A four-state model of the Se–H spin correlation in hydrogen selenide, bounded by hand

Hydrogen selenide, H₂Se, lies in the yz plane, with z pointing from Se along the bisector of its two equal bonds. It has Se–H = 1.48 Å and ∠HSeH = 91°. Take the Coulomb Hamiltonian Ĥ of 8 electrons (28 more are frozen) in 6 orbitals: 8a₁² 4b₂² 9a₁² 4b₁² of Hartree–Fock (RHF) in cc-pVDZ, and the 2 virtual combinations closest to the STO-3G space. A is the Se–H spin correlation, the scalar product of the valence spins on the two atoms, averaged over the 2 such bonds. Atomic orbitals are the valence STO-3G functions, projected on the active orbitals and Löwdin-orthogonalized.

Keep only the RHF determinant Φ and the normalized parts 4b₂ 9a₁ → 5b₂ 10a₁ of ĤΦ, 4b₂² → 5b₂² of AΦ and 9a₁² → 5b₂² of ĤΦ. In that order, rounding defines a finite model. With rows separated by semicolons, the energy above Φ's, in 0.01 Eh, is
H = [0, 10, 9, 6; 10, 116, −5, −8; 9, −5, 107, 5; 6, −8, 5, 97],
and A = −0.3735 + 0.01B, with
B = [0, 12, 19, 0; 12, 16, −12, 0; 19, −12, 0, 0; 0, 0, 0, 24].
Enclose ⟨B⟩ in the lowest eigenvector ψ of H, whose eigenvalue is E₀. Bounds are rounded outwards.

The bounds on s² and 2sΔ, and the second proof's energy U, are rounded up before they are used. Widths and the percentage come from the printed numbers.

Without its first row and column, H has Gershgorin discs that start at 116 − 5 − 8 = 103, 107 − 5 − 5 = 97 and 97 − 8 − 5 = 84. By interlacing, its second eigenvalue is at least β = 84. The discs of B give −31 ≤ B ≤ 40. A trial vector with mean energy U and variance σ² is within an angle of ψ whose sine s obeys s² ≤ σ²/(σ² + (β − U)²). If B has mean b and variance Δ² in it, splitting ψ along and across it gives b − 2sΔ − s²(b + 31) ≤ ⟨B⟩ ≤ b + 2sΔ + s²(40 − b).

Φ itself has U = b = 0, σ² = 10² + 9² + 6² = 217 and Δ² = 12² + 19² = 505. So s² ≤ 217/(217 + 84²) ≈ 0.0299, 2sΔ ≤ 7.78, and ⟨B⟩ lies in [−9, 9].

First-order perturbation theory gives (1, −10/116, −9/107, −6/97), and 20 times that rounds to v = (20, −2, −2, −1). Then v·v = 409, Hv = (−44, −14, −29, 29) and Bv = (−62, 232, 404, −24), so U = −823/409 ≈ −2.01222, σ² = 3814/409 − U² ≈ 5.2761, b = −2488/409 ≈ −6.083 and Δ² = 221460/409 − b² ≈ 504.5. So s² ≤ 5.2761/(5.2761 + 86.012²) ≈ 0.000713, 2sΔ ≤ 1.20, and ⟨B⟩ lies in [−7.4, −4.8].

Correcting each entry but the first by its residual over H_ii − U gives (20, −2 + 18/118, −2 + 33/109, −1 − 27/99), and 5 times that rounds to v = (100, −9, −8, −6). Then v·v = 10181, Hv = (−198, 44, 59, 50) and Bv = (−260, 1152, 2008, −144), so U = −20968/10181 ≈ −2.059523, σ² = 47121/10181 − U² ≈ 0.38669, b = −51568/10181 ≈ −5.065 and Δ² = 5447504/10181 − b² ≈ 509.4. So s² ≤ 0.38669/(0.38669 + 86.06²) ≈ 5.23×10⁻⁵, 2sΔ ≤ 0.327, and ⟨B⟩ lies in [−5.40, −4.73].

A second proof needs no gap. If H + λB − L is positive, its mean in ψ gives λ⟨B⟩ ≥ L − E₀ ≥ L − U, with U = −2.0595 from the last v. Each L is just under the lowest eigenvalue of H + λB, found numerically, at the best of 12 round λ of each sign. For λ = 0.02 and L = −2.1703 that matrix is [2.1703, 10.24, 9.38, 6; 10.24, 118.4903, −5.24, −8; 9.38, −5.24, 109.1703, 5; 6, −8, 5, 99.6503]. Eliminating from the last row up, exactly but shown rounded, leaves [1.80904, 10.72168, 9.07895; 10.72168, 117.84805, −4.8386; 9.07895, −4.8386, 108.91942], then [1.05226, 11.125; 11.125, 117.63311], and finally 1.05226 − 11.125²/117.63311 ≈ 0.0001. All pivots are positive, so ⟨B⟩ ≥ (−2.1703 + 2.0595)/0.02 = −5.54.

For λ = −0.02 and L = −1.96 that matrix is [1.96, 9.76, 8.62, 6; 9.76, 117.64, −4.76, −8; 8.62, −4.76, 108.96, 5; 6, −8, 5, 98.48]. Eliminating from the last row up, exactly but shown rounded, leaves [1.59444, 10.24741, 8.31537; 10.24741, 116.99012, −4.35383; 8.31537, −4.35383, 108.70614], then [0.95837, 10.58045; 10.58045, 116.81575], and finally 0.95837 − 10.58045²/116.81575 ≈ 6×10⁻⁵. All pivots are positive, so ⟨B⟩ ≤ (−1.96 + 2.0595)/(−0.02) = −4.975.

The second proof's interval is about as wide as the overlap of the first's intervals. Together they put ⟨B⟩ in [−5.4, −4.975], and this model's ⟨A⟩ in [−0.4275, −0.42325]. Diagonalization (uncertified) gives E₀ = −2.0632, a second eigenvalue of 93.7 against β = 84, and ⟨B⟩ = −5.256, of whose size the width is 8.1%. With all ¹A₁ states of these orbitals, ⟨A⟩ would be −0.465; the bounds cover neither the truncation nor the rounding.